An exciton in a polarizable monolayer

The Rytova–Keldysh attraction with screening length r₀ = 1 is v = ∫₀^∞ e^(−t) dt/√(r² + t²). In excitonic units the relative motion in the continuum plane has H = −½∇² + V, with V = −v. Enclose E, the lowest level with angular momentum m = 3.

Bounds are rounded outwards (lower ones down, upper ones up), and coefficients so as to lower each tangent and raise the parabola. Gaps and percentages come from the printed numbers.

On radial functions, with measure r dr, H = −½(d²/dr² + (1/r)d/dr) + 4.5/r² + V. Near 0, v ≈ ln(1.123/r) + r, and far out v ≈ 1/r − 1/r³. Since V ≥ −1/r, the Coulomb level with no nodes, n = 7/2, gives E ≥ −1²/(2·3.5²) = −2/49. V is convex in 1/r, so it lies above its tangent at r = 12, −0.00104 − 0.981/r. Hence E ≥ −0.00104 − 0.981²/(2·3.5²) ≥ −0.04033. V is concave in r², so it lies below the parabola −0.0931 + 0.0001208r² that touches at r = 16. Its frequency is ω = √0.0002416, so E ≤ −0.0931 + 4ω ≤ −0.0309.

The positive function ψ = r³ (r + 2.3)^(0.0529) exp(−0.283r) has
  Hψ/ψ = V − 0.0400445 + 0.91/r + 0.0954707/(r + 2.3) + 0.025050795/(r + 2.3)².
Interval arithmetic shows that this exceeds −0.0404 everywhere, so by Barta's theorem E does too.
Some values, each from the unrounded v:
r | r·v | V | tangent | parabola | Hψ/ψ
0.4 | 0.538 | −1.34 | −2.45 | −0.0931 | 0.929
1 | 0.755 | −0.755 | −0.982 | −0.0930 | 0.147
4 | 0.955 | −0.239 | −0.246 | −0.0912 | −0.0355
7 | 0.982 | −0.140 | −0.141 | −0.0872 | −0.0398
10 | 0.991 | −0.0991 | −0.0991 | −0.0810 | −0.0402
20 | 0.998 | −0.0499 | −0.0501 | −0.0448 | −0.0401
40 | 0.999 | −0.0250 | −0.0256 | 0.100 | −0.0400
70 | 1.00 | −0.0143 | −0.0151 | 0.499 | −0.0400

Temple's E ≥ ⟨H⟩ − variance/(ρ − ⟨H⟩) needs a floor ρ under all but one level of m = 3. The tangent at r = 20, with n = 9/2, gives −0.00024 − 0.9928²/(2·4.5²) ≥ −0.02458. That is used as ρ. The trial φ = r³ (1 + 0.35r)exp(−0.35r) has Hφ = r³ (0.49 − 0.0214375r)exp(−0.35r) + Vφ, so ⟨H⟩ ≈ 0.040833 − 0.080758 = −0.039925, the first term being kinetic, with variance 1.05e-5. Subtracting 1.05e-5/0.0153 gives E ≥ −0.04062.

Lehmann's and Ritz's bounds from r³ (1 + αr)exp(−αr), with a geometric sequence of α chosen afresh in each row. The moments (uncertified) are Ritz's, and the variance is that of the mixture with the highest Temple bound. Gaps are relative to the binding at the best upper bound.
functions | first α | ratio | ⟨r⟩ | ⟨v⟩ | variance | lower | upper | gap/binding | seconds, given the α
1 | 0.35 | – | 13.8 | 0.0808 | 1.1e-5 | −0.04062 | −0.03992 | 0.017 | 0.005
2 | 0.33 | 2 | 14.2 | 0.0791 | 7.8e-7 | −0.040110 | −0.040061 | 0.0012 | 0.007
3 | 0.33 | 1.5 | 14.1 | 0.0795 | 4.1e-7 | −0.040080 | −0.040060 | 5.0e-4 | 0.009
5 | 0.3 | 1.3 | 14.3 | 0.0789 | 2.6e-8 | −0.04007553 | −0.04007474 | 2.0e-5 | 0.01
8 | 0.3 | 1.3 | 14.3 | 0.0789 | 7.2e-10 | −0.0400747846 | −0.0400747777 | 1.7e-7 | 0.02

So −0.0400747846 ≤ E ≤ −0.0400747777. Half of the variance comes from r < 4.7 with one function, and from r < 27 with 8. Relative to the binding energy, the earlier lower bounds fall short of the best upper one by 1.9% (Coulomb), 0.64% (tangent) and 0.81% (Barta). With reduced mass 0.2 and mean permittivity 4.5, the units are 1.19 nm and 269 meV, and the binding is about 10.8 meV.

Some low levels:
m, level | tangent | parabola | lower | upper
0, 1 | −0.715 | −0.333 | −0.549584 | −0.549534
1, 1 | −0.1865 | −0.1151 | −0.173005 | −0.172999
0, 2 | −0.1865 | −0.0542 | −0.133262 | −0.133241
2, 1 | −0.0769 | −0.0542 | −0.075194 | −0.075193
1, 2 | −0.0769 | −0.0309 | −0.069392 | −0.069391
0, 3 | −0.0769 | −0.01993 | −0.058449 | −0.058349
So 2p lies at least 0.0397 below 2s, with which 1/r makes it degenerate. The first two s levels' upper bounds give binding energies in the ratio 4.1, against 9 for 1/r.